Where Temple's bound loses for ¹A₁g, ³Eu and ³A₁g in HeH₄⁴⁺ (centred square, R = 3 bohr)

Two electrons move in the continuum around fixed nuclei: H(1), H(2), H(3) and H(4) go round a square, at a distance R from He at its centre, where R = 3. In atomic units Ĥ = h₁ + h₂ + 1/r₁₂, with h = −∇²/2 − 2/r_He − 1/r_H(1) − 1/r_H(2) − 1/r_H(3) − 1/r_H(4). Energies omit the nuclear repulsion, 4·2/3 + 4·1/4.243 + 2·1/6 ≈ 3.943. The point group is D4h, with He at (0, 0, 0) and H(1) at (3.00, 0, 0) and the others placed by symmetry. In each of the sectors ¹A₁g (totally symmetric), ³Eu (transforming like x) and ³A₁g, the levels are E₀ ≤ E₁ ≤ …, with each multiplet counted once. How is a trial function's residual spread over kinetic energy, and what does weighting it gain?

Bounds are rounded outwards (lower ones and ρ down, upper ones up), and gaps and percentages come from the printed numbers. Gaps, w and w·m are rounded up, and shares of ‖r‖² down.

Certified lower bounds on the levels of h include −3.336 (1a₁g), −1.940 (1eu), −1.898 (2a₁g), −1.375 (2eu), −1.319 (3a₁g), −1.104 (3eu) and −1.092 (4a₁g). Their sums bound the levels of Ĥ, as the repulsion is positive. Bazley's projection, 1/r₁₂ ≥ (Q r₁₂ Q)⁻¹ with Q spanned by the pairs of 36 orbitals, restores part of it:

sector | some low configurations without repulsion | Bazley's E₀ ≥ | Bazley's E₁ ≥
¹A₁g | (1a₁g)² −6.672, 1a₁g 2a₁g −5.234, 1a₁g 3a₁g −4.655 | −5.662 | −4.799
³Eu | 1a₁g 1eu −5.276, 1a₁g 2eu −4.711, 1a₁g 3eu −4.440 | −4.870 | −4.312
³A₁g | 1a₁g 2a₁g −5.234, 1a₁g 3a₁g −4.655, 1a₁g 4a₁g −4.428 | −4.857 | −4.291

For a normalized ψ of K symmetrized correlated Gaussians, λ = ⟨Ĥ⟩ is an upper bound and r = (Ĥ − λ)ψ is the residual. If λ < ρ ≤ E₁, then (Ĥ − E₀)(Ĥ − ρ) ≥ 0, which gives Temple's E₀ ≥ λ − ‖r‖²/(ρ − λ). Even with half its kinetic energy, h is certified to stay above −6.7. So with T the electrons' kinetic energy and any s > 0, Ĥ + c ≥ (T + s)/2 for c = 13.4 + s/2. Dividing the product by Ĥ + c discounts the residual's short wavelengths, and gives the weighted bound E₀ ≥ λ − μ(ρ + c)/(ρ − λ) for a certified μ ≥ 2⟨r|(T + s)⁻¹|r⟩. Both norms are rounded up far enough to cover the rounding of λ.

Both norms come from m(t) = ⟨r|exp(−tT)|r⟩, in which kinetic energies above about 1/t are damped: ‖r‖² = m(0), and μ must be at least 2∫exp(−st)m(t)dt over t > 0. That integrand is convex, so trapezoids overestimate it, and any μ ≥ Σ w·m will do. The weight w is exp(−st) times the lengths of the intervals beside t, with 2/s for the unbounded one. Each sector's first table has m for several bases, and that sum for the largest, all rounded up. Its second compares some smaller bases' gaps with their error, estimated by the height δ of their λ above the best one.

¹A₁g has ρ = −4.799, s = 5 and c = 15.9:

t | m, K = 8 | m, K = 32 | m, K = 128 | w | w·m
0 | 2.53 | 0.613 | 0.0719 | 1.00×10⁻⁶ | 7.19×10⁻⁸
1×10⁻⁶ | not computed | not computed | 0.00805 | 5.00×10⁻⁶ | 4.03×10⁻⁸
5×10⁻⁶ | not computed | not computed | 0.00205 | 1.90×10⁻⁵ | 3.90×10⁻⁸
2×10⁻⁵ | not computed | 0.195 | 0.000638 | 9.50×10⁻⁵ | 6.07×10⁻⁸
0.0001 | not computed | 0.0536 | 0.000176 | 0.000480 | 8.45×10⁻⁸
0.0005 | 0.744 | 0.0139 | 4.68×10⁻⁵ | 0.00190 | 8.90×10⁻⁸
0.002 | 0.292 | 0.00431 | 1.46×10⁻⁵ | 0.00941 | 1.38×10⁻⁷
0.01 | 0.0897 | 0.000941 | 3.25×10⁻⁶ | 0.0457 | 1.49×10⁻⁷
0.05 | 0.0157 | 0.000165 | 7.06×10⁻⁷ | 0.148 | 1.05×10⁻⁷
0.2 | 0.00305 | 3.39×10⁻⁵ | 1.23×10⁻⁷ | 0.203 | 2.50×10⁻⁸

The sum is at most 8.03×10⁻⁷. With μ = 8.03×10⁻⁷ and λ = −5.5771634 the gap is 8.03×10⁻⁷·11.101/0.7781634 ≤ 0.0000115, against Temple's 0.0719/0.7781634 ≤ 0.0924. So E₀ ∈ [−5.5771749, −5.5771634].

K | λ | δ | ‖r‖² | μ | Temple gap/δ | weighted gap/δ
1 | −5.240 | 0.337 | 7.18 | 0.458 | 48 | 34
2 | −5.485 | 0.0922 | 6.45 | 0.153 | 102 | 27
4 | −5.551 | 0.0262 | 4.33 | 0.0480 | 220 | 27
16 | −5.5761 | 0.00106 | 1.33 | 0.00212 | 1615 | 29

³Eu has ρ = −4.312, s = 5 and c = 15.9:

t | m, K = 16 | m, K = 64 | m, K = 256 | w | w·m
0 | 1.13 | 0.233 | 0.0465 | 5.00×10⁻⁶ | 2.33×10⁻⁷
5×10⁻⁶ | not computed | not computed | 0.00127 | 2.00×10⁻⁵ | 2.54×10⁻⁸
2×10⁻⁵ | not computed | 0.0328 | 0.000476 | 9.50×10⁻⁵ | 4.53×10⁻⁸
0.0001 | 0.453 | 0.0109 | 0.000186 | 0.000480 | 8.93×10⁻⁸
0.0005 | 0.169 | 0.00298 | 7.45×10⁻⁵ | 0.00190 | 1.42×10⁻⁷
0.002 | 0.0718 | 0.00112 | 3.11×10⁻⁵ | 0.00941 | 2.93×10⁻⁷
0.01 | 0.0221 | 0.000357 | 9.25×10⁻⁶ | 0.0457 | 4.23×10⁻⁷
0.05 | 0.00547 | 0.000107 | 2.42×10⁻⁶ | 0.148 | 3.59×10⁻⁷
0.2 | 0.00129 | 2.60×10⁻⁵ | 5.24×10⁻⁷ | 0.203 | 1.07×10⁻⁷

The sum is at most 1.72×10⁻⁶. With μ = 1.72×10⁻⁶ and λ = −4.8590108 the gap is 1.72×10⁻⁶·11.588/0.5470108 ≤ 0.0000365, against Temple's 0.0465/0.5470108 ≤ 0.0851. So E₀ ∈ [−4.8590473, −4.8590108].

K | λ | δ | ‖r‖² | μ | Temple gap/δ | weighted gap/δ
1 | −4.494 | 0.365 | 4.69 | 0.399 | 71 | 70
2 | −4.738 | 0.121 | 4.71 | 0.145 | 91 | 33
4 | −4.823 | 0.0360 | 3.43 | 0.0495 | 186 | 31
8 | −4.849 | 0.0100 | 2.31 | 0.0155 | 430 | 33
16 | −4.8568 | 0.00221 | 1.13 | 0.00341 | 939 | 33

³A₁g has ρ = −4.291, s = 5 and c = 15.9:

t | m, K = 8 | m, K = 32 | m, K = 128 | w | w·m
0 | 2.45 | 0.440 | 0.0880 | 5.00×10⁻⁶ | 4.40×10⁻⁷
5×10⁻⁶ | not computed | not computed | 0.00589 | 2.00×10⁻⁵ | 1.18×10⁻⁷
2×10⁻⁵ | not computed | not computed | 0.00190 | 9.50×10⁻⁵ | 1.81×10⁻⁷
0.0001 | not computed | 0.0571 | 0.000575 | 0.000480 | 2.76×10⁻⁷
0.0005 | 0.931 | 0.0217 | 0.000198 | 0.00190 | 3.77×10⁻⁷
0.002 | 0.337 | 0.00560 | 6.53×10⁻⁵ | 0.00941 | 6.15×10⁻⁷
0.01 | 0.0768 | 0.00138 | 1.75×10⁻⁵ | 0.0457 | 8.00×10⁻⁷
0.05 | 0.0179 | 0.000323 | 3.90×10⁻⁶ | 0.148 | 5.78×10⁻⁷
0.2 | 0.00376 | 8.33×10⁻⁵ | 7.81×10⁻⁷ | 0.203 | 1.59×10⁻⁷

The sum is at most 3.55×10⁻⁶. With μ = 3.55×10⁻⁶ and λ = −4.8481990 the gap is 3.55×10⁻⁶·11.609/0.5571990 ≤ 0.0000740, against Temple's 0.0880/0.5571990 ≤ 0.158. So E₀ ∈ [−4.8482730, −4.8481990].

K | λ | δ | ‖r‖² | μ | Temple gap/δ | weighted gap/δ
1 | −4.496 | 0.352 | 5.40 | 0.419 | 75 | 67
2 | −4.738 | 0.110 | 5.12 | 0.142 | 104 | 34
4 | −4.819 | 0.0292 | 3.61 | 0.0430 | 234 | 32
16 | −4.8468 | 0.00140 | 1.03 | 0.00231 | 1324 | 34

At most 2.72 m(t) of ‖r‖² can lie at kinetic energies T < 1/t, so the rest lies higher. That share is shown for the largest basis, using a lower bound on its ‖r‖². The table also gives the factors by which the error and the two norms fall as K grows, and the enclosure's width relative to the ionization energy (the ion's ground energy, from a separate trial function, less this level's upper bound: −3.334 + 5.577 = 2.243 for ¹A₁g, −3.334 + 4.859 = 1.525 for ³Eu, −3.334 + 4.848 = 1.514 for ³A₁g).

sector | share of ‖r‖² | K | δ falls by | μ by | ‖r‖² by | width | seconds for the largest basis
¹A₁g | 1 − 2.72·0.00205/0.0718 ≥ 92% at T > 200000 | 2 → 16 | 87 | 72 | 4.8 | 0.00051% | 49
³Eu | 1 − 2.72·0.00127/0.0463 ≥ 92% at T > 200000 | 4 → 16 | 16 | 15 | 3.0 | 0.0024% | 95
³A₁g | 1 − 2.72·0.00589/0.0879 ≥ 81% at T > 200000 | 2 → 16 | 79 | 61 | 5.0 | 0.0049% | 44